Is there a gap in a qutrit chain with the moves 11 ↔ 20 and 12 ↔ 21?

Each site of an infinite chain has the states |0⟩, |1⟩, |2⟩, and H = Σhᵢ, where hᵢ acts on 2 consecutive sites as P₁ + P₂ + P₃, with orthogonal projectors on
P₁: 2|11⟩ − |20⟩
P₂: |12⟩ − |21⟩
P₃: the span of |02⟩, |10⟩, |22⟩
Bound Δ, the infimum of the positive spectrum over all finite defects and domain walls between zero-energy states.

All bounds are rounded outwards (lower ones down, upper ones up). The percentage width comes from the printed bounds, as does the percentage after “at least”, which is rounded down.

The moves conserve the count N(1) + 2N(2). Up to period 3, the repeating pattern on which no term acts is 0.

Upper bounds. H maps a finite defect in such patterns only to other shapes and positions of it, and any positive level among these is at least Δ. A search of hundreds of defects for low levels gave these examples:
- …000 102 000… and …000 1011 000… form a closed class, which stays in place. On it 5H = [[11,−2], [−2,14]]. Here the lowest level is 2.
- …000 1 000… cannot move. On it H = 1.
- …000 12 000…, …000 21 000…, …000 111 000… and …000 201 000… form a closed class, which stays in place. On it 10H = [[7,−5,−4,0], [−5,25,0,0], [−4,0,26,−4], [0,0,−4,22]]. Here the lowest level is at most 0.495685, a root of 50x⁴ − 400x³ + 1113x² − 1212x + 373.

On 3 sites, h₁+h₂ splits the strings on which it acts into connected classes:
002 (and 3 more with this spectrum): 1
011 020: [[4,−2], [−2,6]]/5, characteristic polynomial 5x² − 10x + 4, eigenvalues (5 − √5)/5, (5 + √5)/5
012 021: [[1,−1], [−1,3]]/2, characteristic polynomial 2x² − 4x + 1, eigenvalues (2 − √2)/2, (2 + √2)/2
022 (and 2 more with this spectrum): 2
110 200: [[9,−2], [−2,1]]/5, characteristic polynomial 5x² − 10x + 1, eigenvalues (5 − 2√5)/5, (5 + 2√5)/5
111 120 201 210: [[16,−4,−4,0], [−4,7,0,−5], [−4,0,2,0], [0,−5,0,15]]/10, characteristic polynomial 25x⁴ − 100x³ + 119x² − 38x + 2, eigenvalues 0.0652, 0.395, 1.61, 1.93
112 121 202 211 220: [[13,−5,−4,0,0], [−5,10,0,−5,0], [−4,0,12,0,0], [0,−5,0,13,−4], [0,0,0,−4,12]]/10, characteristic polynomial (x − 2)(10x² − 15x + 4)(10x² − 25x + 14), eigenvalues (15 − √65)/20, (25 − √65)/20, (15 + √65)/20, (25 + √65)/20, …
122 212 221: [[3,−1,0], [−1,2,−1], [0,−1,3]]/2, eigenvalues 1/2, 3/2, 2

A short certificate, checked exactly, is M = 0.45{h₁,h₂} + 0.55{h₂,h₃} + {h₁,h₃} + ΣᵢΣ_P aᵢ(P) Pᵢ ≥ 0, where h = ΣP:
projector | a₁, a₂, a₃ | 1 − Σa
P₁ | 0.28, 0.3, 0.14 | 0.28
P₂ | 0.19, 0.27, 0.26 | 0.28
P₃ | 0.08, 0.6, 0.04 | 0.28
The anticommutators have total weight 1 at each distance up to 2, as in H², and farther terms commute and have products ≥ 0. So the translates of M add up to at most H² − 0.28H, and Δ ≥ 0.28.

Lower bounds. Let εₘ be the least nonzero level of m consecutive terms with open ends. Terms more than 1 apart commute, so their products are ≥ 0, and ‖h‖ ≤ 1. Squaring the block and adding its translates, as Knabe did, then gives Δ ≥ (mεₘ − 1)/(m − 1), which no length below makes positive. More flexibly, a semidefinite program makes Σᵢⱼhᵢhⱼ/(m − |i − j|) − γΣhᵢ/m + Y⊗1 − 1⊗Y ≥ 0 on the block, where Y acts on the excited states of m − 1 terms, within each class of strings that they connect. Over all translates Y cancels and only distant products are missing, so H² ≥ γH and Δ ≥ γ.
m | largest matrix | εₘ ≥ | in the class of | unknowns in Y | γ | seconds
2 | 5 | 0.0652 | 111 | 5 | fails (≈ −0.69) | 0.03
3 | 12 | 0.1055 | 1100 | 47 | 0.476 | 0.1
4 | 30 | 0.1055 | 11000 | 256 | 0.495684 | 0.3
5 | 76 | 0.1055 | 110000 | – | not run | 0.1
6 | 196 | 0.1055 | 1100000 | – | not run | 0.3

What mattered at m = 4. Each version of that inequality is limited by a worst block state (uncertified), whose products at distance 0, 1, … add up to about the best γ, in units of its energy. With Y = 0 it has 50, 50, ≈0, ≈0% of its energy on successive terms (averaged over degenerate states), whereas Y forces equal shares.
version | % of its energy in the leading parts of h | products by distance | γ
Y = 0 | P₁: 50, P₃: 50 | 1.000, −1.193, ≈0, ≈0 | none
no products beyond distance 1 | P₃: 50, P₂: 35, P₁: 15 | 1.0000, −0.9306 | 0.0694
full | P₂: 51, P₃: 31, P₁: 18 | 1.000, −0.830, 0.318, 0.008 | 0.495684

So 0.495684 ≤ Δ ≤ 0.495685, a width of under 0.001% of the upper bound. The level ε₆ ≤ 0.1056, with 50, 50, ≈0, ≈0, ≈0, ≈0% of its energy on successive terms (averaged over its degenerate states), lies at least 78% below Δ: the ends put it inside the bulk gap.